Lower bounds from spin-reflection positivity for a 16-site piece of the square lattice in the attractive Hubbard model

The sites, with one orbital each, lie on a square grid:

 1   2   3   4   5   6   7
 8   9  10      11  12  13
        14  15  16

The 20 nearest-neighbour bonds are 1–2–…–7, 8–9–10, 11–12–13, 14–15–16, 1–8, 2–9, 3–10, 5–11, 6–12, 7–13, 10–14 and 11–16. The Hamiltonian is H = −Σ tᵢⱼhᵢⱼ + U Σ nᵢ↑nᵢ↓, where hᵢⱼ = Σσ (c†ᵢσ cⱼσ + h.c.) hops along a bond. The hopping tᵢⱼ is −0.3 on the diagonals 1–9, 2–8, 2–10, 3–9, 4–10, 4–11, 5–12, 6–11, 6–13, 7–12, 9–14, 10–15, 11–15 and 12–16, and 1 on the other bonds, with U = −1.

E(N) is the lowest energy of this finite lattice model with N electrons. We certify E(4) and its even neighbours.

Bounds are rounded outwards (lower ones down, upper ones up), unless marked ≈. Differences and percentages come from the printed numbers, and errors marked < are rounded up.

Every multiplet of 4 electrons has a state with two of each spin. Its amplitudes form a 120×120 matrix W, indexed by the up and down occupations a and b. H acts as L(W) = TW + WT + D∘W, where T is the one-body operator for two spinless fermions, ∘ multiplies entries and D(a, b) = −a·b. So D is minus a Gram matrix.

Replacing a Hermitian W by |W| can't raise that term and changes no other, so some lowest state has W₀ ⪰ 0 (Lieb). If W ≻ 0 and L(W) ⪰ eW, then E(4) tr(W₀W) = tr(W₀L(W)) ≥ e tr(W₀W). This matrix form of Barta's bound needs only 120×120 factorizations for 14,400 amplitudes. The one-electron levels are −2.121, −2.018, −1.592, −1.460, −1.284, −0.988, −0.858, −0.392, −0.243, −0.008, 0.379, 1.238, 1.423, 1.803, 2.935 and 3.185. W = 1 has L(W) = 2T − 2, so the lowest two give e ≈ 2×(−4.139) − 2 = −10.278. The best determinant found gives −8.62345 and a converged Lanczos vector −8.71554. Errors below are measured from the latter, as shares of the correlation energy between the two, 0.09209.

The matrix exp(−βT) is a number-projected BCS state, and multiplying its entries by exp(−gD), a Gutzwiller factor, keeps it positive. With tr W² = 1 and δ = 10⁻⁷ added to the diagonal, the largest e and the Rayleigh quotient bracket E(4) (a dash is below −100):

β | g = 0 | g = 0.05 | g = 0.1 | g = 0.2 | g = 0.3
0.3 | [−9.49, −5.9] | [−9.51, −5.8] | [−9.54, −5.6] | [−9.58, −5.4] | [−9.63, −5.2]
0.5 | [−9.24, −6.9] | [−9.26, −6.8] | [−9.29, −6.7] | [−9.34, −6.5] | [−9.39, −6.3]
0.7 | [−16.8, −7.4] | [−9.11, −7.4] | [−9.13, −7.3] | [−9.18, −7.1] | [−9.23, −6.9]
1.5 | [–, −8.21] | [−28, −8.21] | [−11.4, −8.20] | [−8.89, −8.15] | [−8.93, −8.05]
3 | [–, −8.55] | [−36, −8.57] | [−18.6, −8.59] | [−11.2, −8.59] | [−9.35, −8.55]
10 | [–, −8.616] | [−52, −8.641] | [−36, −8.660] | [−25, −8.679] | [−21, −8.666]

The best lower bound here, at β = 1.5 and g = 0.2, errs by 189%, and the best upper bound, at β = 10 and g = 0.2, by 40%. The latter state's own lower bound is worse than that of W = 1. Lanczos vectors grown from W = 1 needn't be positive, so δ is tuned for their lower bounds.

steps | least eigenvalue of W | δ | E(4) ≥ | error | E(4) ≤ | error
4 | −0.04 | 0.1 | −9.34 | 678% | −7.395 | >1000%
8 | −0.02 | 0.1 | −8.91 | 211% | −8.485 | 250%
12 | −0.01 | 0.1 | −9.07 | 385% | −8.703 | 14%
16 | −7×10⁻⁴ | 0.03 | −9.18 | 504% | −8.71498 | 0.61%
24 | −5×10⁻⁶ | 3×10⁻⁴ | −8.815 | 108% | −8.71554 | <0.02%

After 76 Lanczos steps, W's eigenvalues begin 0.978, 0.100, 0.098, 0.089 and 0.088. With δ = 10⁻⁷ it proves −8.71556 ≤ E(4) ≤ −8.71554, in 0.05 s. Other sectors go the same way.

N | size of W | free electrons | E(N) ≥ | E(N) ≤ | E(N) − E(N − 2)
2 | 16 | −4.242 | −4.4045 | −4.4044 | –
4 | 120 | −8.278 | −8.7156 | −8.7155 | [−4.3112, −4.3110]
6 | 560 | −11.462 | −12.2554 | −12.2553 | [−3.5399, −3.5397]

So at N = 4 the next pair costs 0.7711 to 0.7715 more than the last, against 0.852 for free electrons.